Anticommutation bounds for Ising bonds with mixed axes on a pair of 6-rings joined by one bond

With Pauli matrices X, Y, Z on 12 sites, H is the sum of
XᵢXⱼ on i–j = 1–2, 1–6, 3–4, 4–5, 7–8, 7–12, 9–10, 10–11
ZᵢZⱼ on i–j = 1–7, 2–3, 5–6, 8–9, 11–12
Bound its lowest eigenvalue E₀.

Bounds, including those on the stars' eigenvalues, are rounded outwards (lower ones down, upper ones up). Percentages come from the printed bounds.

The 13 terms alone give E₀ ≥ −13×1 = −13. If strings P anticommute in pairs, (Σ cP)² = Σ c². Split H into such groups, and add up their minima:
  X₁X₂ + Z₁Z₇ ≥ −√2
  X₁X₆ ≥ −1
  X₃X₄ + Z₂Z₃ ≥ −√2
  X₄X₅ + Z₅Z₆ ≥ −√2
  X₇X₈ ≥ −1
  X₇X₁₂ ≥ −1
  X₉X₁₀ + Z₈Z₉ ≥ −√2
  X₁₀X₁₁ + Z₁₁Z₁₂ ≥ −√2
So E₀ ≥ −5×√2 − 3×1 ≥ −10.072.

Halving some terms between two groups does better:
  X₁X₂ + 0.5Z₂Z₃ ≥ −√1.25
  X₁X₆ + 0.5Z₁Z₇ ≥ −√1.25
  X₃X₄ + 0.5Z₂Z₃ ≥ −√1.25
  X₄X₅ + Z₅Z₆ ≥ −√2
  X₇X₈ + 0.5Z₁Z₇ ≥ −√1.25
  X₇X₁₂ + 0.5Z₁₁Z₁₂ ≥ −√1.25
  X₉X₁₀ + Z₈Z₉ ≥ −√2
  X₁₀X₁₁ + 0.5Z₁₁Z₁₂ ≥ −√1.25
So E₀ ≥ −6×√1.25 − 2×√2 ≥ −9.537.

Or split H into stars, each with half of each of one site's bonds. Their lowest eigenvalues are at least −1.119 for {1,7}, −0.708 for {2,3,5,6,8,9,11,12} and −1 for {4,10}, so E₀ ≥ −9.902.

From above, take a stabilizer state with X₁X₂ = X₁X₆ = X₃X₄ = X₄X₅ = X₇X₈ = X₇X₁₂ = X₉X₁₀ = X₁₀X₁₁ = −1. The other 5 terms average 0, as each anticommutes with one of these (Z₁Z₇ with X₁X₂, Z₂Z₃ with X₁X₂, Z₅Z₆ with X₁X₆, Z₈Z₉ with X₇X₈, Z₁₁Z₁₂ with X₇X₁₂). So E₀ ≤ −8×1 = −8.

A Lanczos vector on 4096 states certifies E₀ ≤ −9.08984. Relative to that upper bound, the groups are 4.9% off, the stars 8.9% and the stabilizer state 12%. A moment bound minimizes ⟨H⟩ requiring only ⟨O†O⟩ ≥ 0, for O in the span of 1 and:
  the 36 single Paulis (6 moments after symmetry): no gain over −13
  the 13 terms, knowing only which anticommute (Lovász): E₀ ≥ −9.434, 3.8% off
  the terms, with their true products (19 moments): E₀ ≥ −9.434, 3.8% off
  + all strings on a site or bond (27 moments, 0.1 s): E₀ ≥ −9.324, 2.6% off
  + products of touching terms (48 moments, 0.1 s): E₀ ≥ −9.0911, 0.014% off
  + products of any two terms (123 moments, 0.3 s): E₀ ≥ −9.08985, <0.001% off

Uncertified means of each type of term:
term | Lovász | last relaxation | a ground state
XX | −0.848 | −0.871 | −0.871
ZZ | −0.530 | −0.423 | −0.423